12 repelling beads joined by 22 springs

Classical beads a to l move in a plane. Each of the springs ab, ai, al, bc, bh, bl, cd, ce, cg, de, dl, ef, ek, fg, fh, fj, gh, hi, ij, ik, jk, kl has the energy r²/2, and each of the 66 pairs of beads adds 1/r, r being their distance. Springs can cross. Enclose the lowest energy E₀.

Bounds are rounded outwards (lower ones down, upper ones up), the best c down, and energies in other dimensions up. Unless stated otherwise, gaps come from the printed bounds.

For any w > 0, 1/r ≥ m(w) − wr²/2 with m = (3/2)w^(1/3), and equality at w = 1/r³. Giving each pair a weight w leaves Σ m(w) plus a quadratic form in the positions, with the matrix Ω = L − L(w), where L is the springs' graph Laplacian and L(w) that of the weights. So Ω ⪰ 0 proves E₀ ≥ Σ m(w).

Equal weights. The degrees are 3, 4, 4, 3, 4, 4, 3, 4, 4, 3, 4, 4, and det(λ − L) = λ(λ − 2)(λ − 4)⁵(λ − 6)(λ² − 8λ + 10)². Its lowest nonzero root, 1.5505, must cover the eigenvalue 12w of L(w), so w = 0.1292 (rounded down) and E₀ ≥ 50.04.

Paths. There are 22, 32, 12 pairs at graph distances D = 1, 2, 3. Try w = c/D³. By Cauchy–Schwarz a pair's r² is at most D times the sum of r² along a shortest path, so it loads each spring there by c/D², shared equally among such paths. The loads, divided by c, are
bh ek: 1 + 4/4 + (5/2)/9 = 2.2778
bc ef hi kl: 1 + 4/4 + (5/3)/9 = 2.1852
ai cg dl fj: 1 + 3/4 + (25/12)/9 = 1.9815
bl ce fh ik: 1 + 3/4 + (17/12)/9 = 1.9074
ab de gh jk: 1 + 2/4 + (7/4)/9 = 1.6944
al cd fg ij: 1 + 2/4 + (5/6)/9 = 1.5926
Loads up to 1 keep Ω ⪰ 0, so c ≈ 0.4390. The unrounded c gives m ≈ 1.1400, 0.5700, 0.3800 and E₀ ≥ 47.88. Testing Ω directly allows c = 0.6259, for 53.89.

Free weights. E is convex in the Gram matrix of the beads, so its minimum in 11 dimensions is easy to find, and its unrounded distances give the best w, here rounded down.
pairs | D | r | w | m | r in 2D
ab de gh jk | 1 | 1.212 | 0.561 | 1.2371 | 1.42
ai cg dl fj | 1 | 1.369 | 0.389 | 1.0950 | 1.47
al cd fg ij | 1 | 1.197 | 0.582 | 1.2524 | 1.09
bc ef hi kl | 1 | 1.418 | 0.35 | 1.0571 | 1.57
bh ek | 1 | 1.407 | 0.359 | 1.0661 | 1.52
bl ce fh ik | 1 | 1.233 | 0.533 | 1.2162 | 0.87
ac df gi jl | 2 | 2.483 | 0.0653 | 0.6040 | 2.99
ad aj dg gj | 2 | 2.468 | 0.0664 | 0.6074 | 2.47
ah bg dk ej | 2 | 1.975 | 0.129 | 0.7579 | 2.29
ak bd eg hj | 2 | 1.826 | 0.164 | 0.8211 | 1.23
be bk eh hk | 2 | 1.996 | 0.125 | 0.7500 | 1.08
bf ck ei hl | 2 | 2.218 | 0.0916 | 0.6762 | 2.33
bi ch el fk | 2 | 1.783 | 0.176 | 0.8406 | 1.93
cf cl fi il | 2 | 1.841 | 0.16 | 0.8143 | 2.24
ae bj dh gk | 3 | 2.582 | 0.058 | 0.5806 | 2.40
af cj di gl | 3 | 2.752 | 0.0479 | 0.5448 | 3.15
ag dj | 3 | 2.933 | 0.0396 | 0.5113 | 3.49
ci fl | 3 | 2.554 | 0.06 | 0.5872 | 3.17
Ω has the diagonal 0.831, 1.328, 1.385, 0.831, 1.328, 1.385, 0.831, 1.328, 1.385, 0.831, 1.328, 1.385, and exact elimination finds only the positive pivots 0.831, 1.10, 1.03, 0.696, 0.664, 0.933, 0.284, 0.04, 0.06, 0.04, 0.01. So E₀ ≥ 55.74. Weights of 14 digits (0.01 s) give 55.78, and with the best of 150 descents in 2D,
55.78 ≤ E₀ ≤ 58.57.

Relative to the upper bound, the gap is 15% with equal weights, 18% with paths, 8.0% with the best c and 4.8% with free weights. The relaxed optimum spans 3 dimensions (numerically), with Σx² = 8.55, 8.55, 4.92 along its principal axes. The trial has Σx² = 12.3, 12.3. Of the gap, from unrounded values, 2.0% is the quadratic form Ω, and the tangents lose 98.0%, led by the rows of be (36.1%), bl (18.8%) and ak (16.8%). The best energies found in 1D (80.45) and in 3D (55.79) obey the same bound.